The Hartree–Fock weight in FCHCHCHCHCHO, from energy moments

C₅H₅FO is the planar all-trans zigzag F–CH–CH–CH–CH–CH–O, numbered 1 to 7 in that order. Its chain bonds lie in the yz plane at ±30° to +y, with the even atoms towards +z, and all its angles are 120°. It has F1–C2 = 1.33, C2–C3 = 1.35, C3–C4 = 1.45, C4–C5 = 1.36, C5–C6 = 1.47, C6–O7 = 1.22 and C–H = 1.09 Å. Ĥ is the Coulomb Hamiltonian of 8 π electrons (44 more are frozen) in 7 orbitals: π₁² π₂² π₃² π₄² of Hartree–Fock (RHF) in cc-pVDZ, and the 3 virtual π combinations closest to the STO-3G space. Its rounded integrals define a finite-basis problem, not the continuum one. Energies are in mEh, with totals counted from E(RHF) = −366.521 Eh. The Fock levels are π₁ −710 (87% on F1), π₂ −535 (45% on O7), π₃ −461 (32% on C3), π₄ −337 (31% on C5), π₅ 135 (25% on C4), π₆ 276 (30% on C6) and π₇ 378. Percentages are uncertified weights of orbitals on atoms and, below, of vectors in excitations i → a of the RHF determinant (only the largest are listed).

ψ is the lowest of 490 ¹A′ states (in Cs), with energy E₀. Bound w = |⟨Φ|ψ⟩|², for the RHF determinant Φ, from its Lanczos coefficients a_k (diagonal) and b_k, which encode its energy moments, and a sharp floor under the second level. Bounds are rounded outwards. Widths are taken from the printed bounds; other table entries, intermediate steps and diagnostics use unrounded values.

As exceptions, (V/D)², the share of the variance and the share of the slack come from the printed numbers.

The second ¹A′ level (23% π₄² → π₅²), rounded down, is β = 225. A verified Cholesky factorization of Ĥ − β plus a rank-one term proves that only ψ lies below it (this step needs the whole matrix, and is not timed below). So w is Φ's whole weight below 225. These are the heaviest excitations in ψ, each with the norm V and mean energy D of its part of ĤΦ, and the first-order weight (V/D)² (all uncertified):
excitation | coupling V | energy D | (V/D)² | weight in ψ
π₄² → π₅² | 65 | 546 | 0.014 | 0.017
π₃ π₄ → π₅ π₆ | 68 | 948 | 0.0051 | 0.010
π₃ π₄ → π₅ π₇ | 61 | 1049 | 0.0034 | 0.0091
π₂ π₄ → π₅ π₇ | 58 | 1023 | 0.0032 | 0.0061
π₂² → π₅ π₆ | 65 | 1283 | 0.0026 | 0.0052

Their V² make up 33% of the variance, b₁² = 246.98². With a₁ = 0, Cantelli's inequality gives w ≥ 225²/(225² + 246.98²) ≈ 0.453. Next, a₂ = 816.73, so the Ritz values are 408.365 ∓ √(408.365² + 246.98²) = −68.88 and 885.61. As E₀ is below the first, averaging (Ĥ − 885.61)² in Φ gives w ≤ (246.98² + 885.61²)/954.49² ≈ 0.928 (Gauss). For the other side, the pivots of the Lanczos matrix minus β start from d₁ = −225, with d₂ = 816.73 − 225 + 246.98²/225 = 862.8. Closing the chain with a* = β + b₂²/d₂ = 225 + 388.48²/862.8 = 399.9 makes β an eigenvalue, with the levels −99.4, 225 and 1091 (Gauss–Radau) and the lowest eigenvector (1, −0.4024, 0.3131). No spectrum with these moments has less weight below β (Chebyshev–Markov–Stieltjes), so w ≥ 1/(1 + 0.4024² + 0.3131²) ≈ 0.793.

Repeating this for 9 steps (2 ms to find a_k and b_k), the lowest levels also enclose E₀ (Lehmann, Ritz). The last column uses the uncertified w = 0.8919:
k | a_k | b_k | d_k | a* | E₀ ≥ | E₀ ≤ | w ≥ | w ≤ | width/(1 − w)
1 | 0 | 247 | −225 | −46 | −271.2 | 0 | 0.453 | 1 | 5.1
2 | 817 | 388 | 863 | 400 | −99.4 | −68.8 | 0.793 | 0.928 | 1.2
3 | 1396 | 639 | 996 | 634 | −83.1 | −77.0 | 0.869 | 0.906 | 0.34
4 | 1670 | 913 | 1036 | 1030 | −80.7 | −78.8 | 0.884 | 0.899 | 0.14
5 | 2020 | 919 | 990 | 1077 | −80.06 | −79.45 | 0.8892 | 0.8946 | 0.050
6 | 2369 | 1170 | 1291 | 1285 | −79.87 | −79.65 | 0.8909 | 0.8932 | 0.021
7 | 2298 | 1031 | 1013 | 1275 | −79.808 | −79.733 | 0.89153 | 0.89243 | 0.0083
8 | 2231 | 1131 | 957 | 1561 | −79.794 | −79.765 | 0.89171 | 0.89209 | 0.0035
9 | 2834 | 1251 | 1272 | 1455 | −79.787 | −79.776 | 0.89179 | 0.89195 | 0.0015

At k = 3, 62% of the slack is in the lower bound, whose spectrum puts 0.063 at 225. The true second level has 0.0026, and the heaviest excited levels have 0.012 at 468 (52% π₃ → π₆), 0.0096 at 616 (19% π₃ π₄ → π₅ π₆) and 0.010 at 847 (9.0% π₂² → π₅ π₆), uncertified. Lowering β to 73 or −19 would leave w ≥ 0.797 or 0.506. Knowing E₀ = −79.78 would give Eckart's w ≥ 225/304.78 ≈ 0.738, and Gordon's w ≤ 1/(1 + (79.78/246.98)²) ≈ 0.906, and then [0.875, 0.896] at k = 2, [0.8887, 0.8932] at k = 3 and [0.8909, 0.8923] at k = 4.

Varying C4–C5, with new orbitals each time:
C4–C5 | b₁ | a₂ | b₂ | β | w ≥ (Cantelli) | w at k = 2 | w later | heaviest excitation
1.20 Å | 248 | 858 | 383 | 276 | 0.553 | [0.835, 0.933] | [0.9040, 0.9071] at k = 5 | 0.95% π₄² → π₅²
1.36 Å | 247 | 817 | 388 | 225 | 0.453 | [0.793, 0.928] | [0.8909, 0.8932] at k = 6 | 1.7% π₄² → π₅²
1.50 Å | 246 | 791 | 401 | 185 | 0.361 | [0.745, 0.925] | [0.8733, 0.8776] at k = 6 | 2.9% π₄² → π₅²
1.60 Å | 245 | 778 | 412 | 160 | 0.299 | [0.705, 0.924] | [0.8590, 0.8621] at k = 7 | 4.0% π₄² → π₅²

So w falls at each step from 1.20 Å to 1.60 Å.